A relativistic kinetic energy with a quadratic-plus-quartic potential in two dimensions

(a) A particle in two dimensions has H = √(p² + M²) + V with M = 0 and V = r⁴/4 + 2r² (ħ = c = 1). Enclose its lowest energy E₀.
(b) As in (a), with M = 1.

Bounds are rounded outwards (lower ones down, upper ones up). Gaps and percentages come from the rounded numbers as printed.

(a) As e^(−t|p|) preserves positivity, Barta's |p| ≥ (|p|φ)/φ holds for φ > 0. On the Poisson kernel b(b² + r²)^(−3/2), and on its integral over b, |p| acts as −∂/∂b.

φ = (1/4 + r²)^(−1/2) gives |p| ≥ (1/2)/(1/4 + r²). With U = V + (1/2)/(1/4 + r²),
  (4r² + 1)(U − 3/2) = r⁶ + 33r⁴/4 − 4r² + 1/2 = 8(r² − 1/4)² + r⁶ + r⁴/4 ≥ 0
so E₀ ≥ 3/2 = 1.5.

φ = (1 + r²)^(−3/2) gives |p| ≥ (2 − r²)/(1 + r²). With U = V + (2 − r²)/(1 + r²),
  (r² + 1)(U − 19/10) = r⁶/4 + 9r⁴/4 − 9r²/10 + 1/10 = (81/40)(r² − 2/9)² + r⁶/4 + 9r⁴/40 ≥ 0
so E₀ ≥ 19/10 = 1.9.

Upper bound. The state ψ = e^(−a²r²/2) has ⟨H⟩ = √π·a/2 + 1/(2a⁴) + 2/a². That is least near a = 1.74, and a = 5/3 gives E₀ ≤ 5√π/6 + 81/1250 + 18/25 = 981/1250 + 5√π/6 < 2.262.

So 1.900 ≤ E₀ ≤ 2.262, a gap of 16% of the height above M + min V (2.25). Numerically (uncertified) E₀ ≈ 2.2530. On the same scale the lower bounds 1.500 and 1.900 miss it by 33% and 16%, and the upper by 0.40%.

(b) By Cauchy–Schwarz, √(p² + M²) ≥ k|p| + M√(1 − k²) for 0 ≤ k ≤ 1.

φ = (1/4 + r²)^(−1/2) gives |p| ≥ (1/2)/(1/4 + r²). With k = 4/5 and U = V + (4/5)((1/2)/(1/4 + r²)),
  (4r² + 1)(U − 5/4) = r⁶ + 33r⁴/4 − 3r² + 7/20 = (45/7)(r² − 7/30)² + r⁶ + 51r⁴/28 ≥ 0
so E₀ ≥ 5/4 + 3/5 = 37/20 = 1.85.

φ = (9/16 + r²)^(−3/2) gives |p| ≥ (3/2 − 4r²/3)/(9/16 + r²). With k = 4/5 and U = V + (4/5)((3/2 − 4r²/3)/(9/16 + r²)),
  (16r² + 9)(U − 49/30) = 4r⁶ + 137r⁴/4 − 126r²/5 + 9/2 = (r² − 3/8)²(4r² + 4831/220) + (841/55)(r² − 141/464)² ≥ 0
so E₀ ≥ 49/30 + 3/5 = 67/30 > 2.23.

Upper bound. The state ψ = e^(−a²r²/2) has ⟨H⟩ ≤ √(a² + 1) + 1/(2a⁴) + 2/a², by concavity of the root. That is least near a = 1.75, and a = 7/4 gives E₀ ≤ √65/4 + 128/2401 + 32/49 < 2.73.

So 2.23 ≤ E₀ ≤ 2.73, a gap of 31% of the height above M + min V (1.60). Numerically (uncertified) E₀ ≈ 2.601. On the same scale the lower bounds 1.85 and 2.23 miss it by 47% and 23%, and the upper by 8.1%.